The low levels of an electron and 9 charges in a centred square antiprism

Centre 1 (charge 8) is at (0,0,0); centres 2–5 (charge −0.5) are at height z = 1.5, 2 from the z axis, at azimuths 0°, 90°, 180° and 270°; centres 6–9 (charge −0.5) are at height z = −1.5, 2 from the z axis, at azimuths 45°, 135°, 225° and 315°. They are held fixed. An electron in ℝ³, at distances r₁, …, r₉ from them, has H = −½Δ − 8/r₁ + 0.5/r₂ + … + 0.5/r₉ in atomic units. Which levels lie below −1.125, and in what order?

Bounds are rounded outwards (lower ones down, upper ones up). Gaps come from the printed bounds.

The point group D₄d makes the sites within {2–9} equivalent. Its 7 symmetry sectors are named here by a function that belongs to each, about the centroid, (s) being the invariant one and φ the azimuth; (x,y), (xy) and (xz) are 2-fold. The second level of (s) is called 2(s). One s orbital on each of the 9 sites spans 2×(s), (x,y), (z), (xy) and (xz), and the 27 p orbitals span 2×(s), 4×(x,y), 3×(z), 3×(xy), 3×(xz), (sin 4φ) and (z sin 4φ).

Charge 8 alone has shells at −32, −8 and −32/9, and the others add 1.60 at its site. First-order perturbation theory within each shell is uncertified, and its states, described in brackets, needn't resemble the true ones. Matched to each sector's levels by rank, it puts 1(s) (1s) near −30.40, 1(x,y) (2p) near −6.401, 2(s) (2s) near −6.400, 1(z) (2p) near −6.398, 3(s) (mostly 3d) near −1.985, 2(x,y) (3p) near −1.970, 1(xy) (3d) near −1.969, 4(s) (mostly 3s) near −1.964, 2(z) (3p) near −1.954 and 1(xz) (3d) near −1.939.

By Birman–Schwinger, the levels below −(1.5)²/2 are as many as the eigenvalues above 1.5 of Σ ZᵢPᵢₙ/n, where Zᵢ is site i's charge and Pᵢₙ projects on its shell n of Sturmians (hydrogen orbitals with exponent 1.5) in the inner product of −½Δ + 1.125. Past shell N, 0 ≤ 1/n ≤ 1/(N+1). The count is largest with 1/(N+1) for the charge 8 and 0 for the negative ones, and smallest the other way round. The larger count is finite once 8/(N+1) < 1.5, from N = 5 on. Interval arithmetic gives these numbers of levels in each sector, and of states in all:
N | (s) | (x,y) | (z) | (xy) | (xz) | others | states | time
2 | ≥2 | ≥1 | ≥1 | ≥0 | ≥0 | ≥0 | ≥5 | 10 ms
3 | ≥3 | ≥1 | ≥1 | ≥0 | ≥0 | ≥0 | ≥6 | 10 ms
4 | ≥4 | ≥2 | ≥2 | ≥1 | ≥1 | ≥0 | ≥14 | 20 ms
6 | 4 | 2 | 2 | 1 | 1–2 | 0 | 14–16 | 90 ms
8 | 4 | 2 | 2 | 1 | 1 | 0 | 14 | 0.3 s
So exactly 14 states, not counting spin, lie below −1.125.

Moving the exponent from 1.5 until a count changes encloses each level E.
level | N=4 (0.2 s) | N=8 (0.7 s) | N=11 (4.0 s) | functions | last gap/(−E)
1(s) | [−32.1, −25.9] | [−32.0, −28.5] | [−31.8, −29.3] | 338 | 9%
2(s) | [−7.86, −4.95] | [−6.69, −5.74] | [−6.66, −5.96] | 338 | 12%
3(s) | [−3.19, −1.45] | [−2.46, −1.86] | [−2.18, −1.93] | 338 | 13%
4(s) | [−2.74, −1.21] | [−2.19, −1.59] | [−2.08, −1.70] | 338 | 22%
1(x,y) | [−7.96, −5.06] | [−7.28, −6.03] | [−6.85, −6.23] | 569 | 10%
2(x,y) | [−2.84, −1.22] | [−2.29, −1.66] | [−2.25, −1.79] | 569 | 26%
1(z) | [−7.95, −5.06] | [−7.27, −6.03] | [−6.84, −6.22] | 334 | 10%
2(z) | [−2.82, −1.20] | [−2.28, −1.64] | [−2.23, −1.77] | 334 | 26%
1(xy) | [−3.22, −1.42] | [−2.45, −1.85] | [−2.18, −1.92] | 567 | 14%
1(xz) | [−3.21, −1.36] | [−2.43, −1.81] | [−2.16, −1.89] | 568 | 14%
Of 37 pairs of levels in different sectors, these columns order 20, 20 and 20. N = 11 proves 1(s) < (1(x,y), 1(z), 2(s), not fully ordered) < (2(x,y), 2(z), 3(s), 1(xy), 1(xz), 4(s), not fully ordered).

The counts are also what Lehmann's method needs. If (H−λ)(H+1.125) is negative on the span of m independent trial functions of a sector, the top m of its counted levels lie above λ. With Ritz's upper bounds, even-tempered s, p, d and f Gaussians of that symmetry give
1(s) in [−30.4018, −30.3999], 2(s) in [−6.4017, −6.3998], 3(s) in [−1.9952, −1.9888] and 4(s) in [−1.9749, −1.9692] (150 functions, 21 s);
1(x,y) in [−6.40173, −6.40086] and 2(x,y) in [−1.9796, −1.9761] (171 functions, 100 s);
1(z) in [−6.39884, −6.39798] and 2(z) in [−1.9631, −1.9596] (126 functions, 23 s);
1(xy) in [−1.9789, −1.9711] (165 functions, 101 s);
1(xz) in [−1.9493, −1.9412] (165 functions, 99 s).
Taking the better of each pair of bounds, 1(s) < (1(x,y), 2(s), overlapping) < 1(z) < 3(s) < (2(x,y), 1(xy), 4(s), not fully ordered) < 2(z) < 1(xz).

Among the pairs of levels in different sectors that the first-order estimate orders, these bounds confirm 34 and reverse none.

With all lengths times 1.5, N = 11 gives 1(s) in [−32.0, −29.3], 1(x,y) in [−7.63, −6.60], 2(s) in [−7.15, −6.42], 1(z) in [−7.63, −6.60], 3(s) in [−2.85, −2.39], 2(x,y) in [−2.71, −2.24], 1(xy) in [−2.85, −2.39], 4(s) in [−2.66, −2.20], 2(z) in [−2.71, −2.24] and 1(xz) in [−2.85, −2.38]. These enclosures don't show that any pair changes order.